A parabolic quantum dot with Rashba coupling in a magnetic field

An electron in the continuum plane has H = ½π² + 18r² + 0.25(σ_xπ_y − σ_yπ_x) + ½σ_z, with π = p + 1.75(−y, x) for a field B = 3.5, Pauli matrices σ and ħ = m = e = 1. Enclose E, the lowest level with J = L_z + σ_z/2 = −3/2.

Bounds, including intermediate ones, are rounded outwards (lower ones down, upper ones up). Relative gaps and percentages come from the printed numbers.

The Fock–Darwin frequencies are Ω = √(36 + 3.0625) = 6.25 and Ω ± B/2 = 8 and 4.5. With n₊ and n₋ circular quanta, L_z = n₊ − n₋ and the energy is 6.25 + 8n₊ + 4.5n₋ + ½σ_z. The coupling raises n₊ while turning ↑ to ↓, with the squared element (0.25·8)²(n₊ + 1)/6.25 = 0.64(n₊ + 1), and raises n₋ while turning ↓ to ↑, with 0.2025(n₋ + 1). The sector is a chain with energies aᵢ and bonds bᵢ from i to i + 1:
i | n₊, n₋, spin | aᵢ | bᵢ²
0 | 0, 1, ↓ | 10.25 | 0.405
1 | 0, 2, ↑ | 15.75 | 0.64
2 | 1, 2, ↓ | 22.75 | 0.6075
3 | 1, 3, ↑ | 28.25 | 1.28
4 | 2, 3, ↓ | 35.25 | 0.81
5 | 2, 4, ↑ | 40.75 | 1.92

Read as a gauge field, the coupling costs 0.0625, and the diamagnetic inequality gives H ≥ 6 − 0.0625 − 0.5 = 5.4375. Completing a square on each mode instead leaves 6.25 + 0.5 − 0.08 for ↑ and 6.25 − 0.5 − 0.045 for ↓, so H ≥ 5.705.

Cutting the chain gives upper bounds. For lower bounds, Cauchy–Schwarz trades each bond b of the tail for shifts −w and −b²/w of its two sites. If the tail then stays above ε, there are at most as many levels below ε as negative pivots dᵢ = aᵢ − ε − bᵢ²/dᵢ₊₁.

Keep 3 sites, with w alternating between 0.034 and 0.052 from b₂ on. Site 3 becomes 28.25 − 0.052 − 0.6075/0.034 ≥ 10.3303529, and site 4 becomes 35.25 − 0.034 − 1.28/0.052 ≥ 10.6006153. Every two sites these rise by 6.5 and 0.19. At ε = 10.1766609:
  d₂ = 12.5733391 − 0.034 ≈ 12.539339
  d₁ = 5.5733391 − 0.64/12.539339 ≈ 5.52229973
  d₀ = 0.0733391 − 0.405/5.52229973 ≈ 0.000000089
With no negative pivots, E ≥ 10.1766609. The plain cut at ε = 10.1766628 has
  d₂ = 12.5733372
  d₁ = 5.5733372 − 0.64/12.5733372 ≈ 5.522435837
  d₀ = 0.0733372 − 0.405/5.522435837 ≈ −0.0000000034
With one negative pivot, E ≤ 10.1766628.

Keep 4 sites, with w alternating between 0.052 and 0.027 from b₃ on. Site 4 becomes 35.25 − 0.027 − 1.28/0.052 ≥ 10.6076153846, and site 5 becomes 40.75 − 0.052 − 0.81/0.027 ≥ 10.6980000000. Every two sites these rise by 0.19 and 5.0. At ε = 10.1766610033:
  d₃ = 18.0733389967 − 0.052 ≈ 18.02134
  d₂ = 12.5733389967 − 0.6075/18.02134 ≈ 12.53962896
  d₁ = 5.5733389967 − 0.64/12.53962896 ≈ 5.52230080394
  d₀ = 0.0733389967 − 0.405/5.52230080394 ≈ 0.000000000079
With no negative pivots, E ≥ 10.1766610033. The plain cut at ε = 10.1766610086 has
  d₃ = 18.0733389914
  d₂ = 12.5733389914 − 0.6075/18.073339 ≈ 12.53972594
  d₁ = 5.5733389914 − 0.64/12.53972594 ≈ 5.5223011934
  d₀ = 0.0733389914 − 0.405/5.5223011934 ≈ −0.000000000049
With one negative pivot, E ≤ 10.1766610086.

In exact arithmetic, with gaps relative to the oscillator energy 6.25:
sites | first w | lower | upper | relative gap | seconds
1 | 0.074 | 10.175 | 10.251 | 0.012 | 0.03
2 | 0.052 | 10.17664 | 10.17733 | 1.1e-4 | 0.04
3 | 0.034 | 10.1766609 | 10.1766628 | 3.0e-7 | 0.05
4 | 0.052 | 10.1766610033 | 10.1766610086 | 8.5e-10 | 0.05

The eigenstate's weights on sites 0 to 3 are about 0.9868, 0.0131, 5.3e-5 and 1.0e-7 (uncertified). They give ⟨σ_z⟩ ≈ −0.974. Second-order perturbation theory from site 0 gives 10.25 − 0.405/5.5 ≈ 10.176364, which is below the best lower bound by 0.0048% of 6.25.

The lowest level at six values of J:
J | without the coupling | lower | upper
3/2 | 14.75 | 14.57129 | 14.57130
1/2 | 6.75 | 6.65953 | 6.65954
−1/2 | 5.75 | 5.71308 | 5.71309
−3/2 | 10.25 | 10.17666 | 10.17667
−5/2 | 14.75 | 14.64070 | 14.64071
−7/2 | 19.25 | 19.10520 | 19.10521
Of these, J = −1/2 is the lowest. Any other J has n₊ ≥ 2 or n₋ ≥ 4, so its quanta carry at least 16. Completing squares with a share 0.05 of that energy absorbs the coupling, and leaves at least 6.25 + 0.95·16 + min(0.5 − 0.08/0.05, −0.5 − 0.045/0.05) ≥ 20.050, so J = −1/2 is the ground state.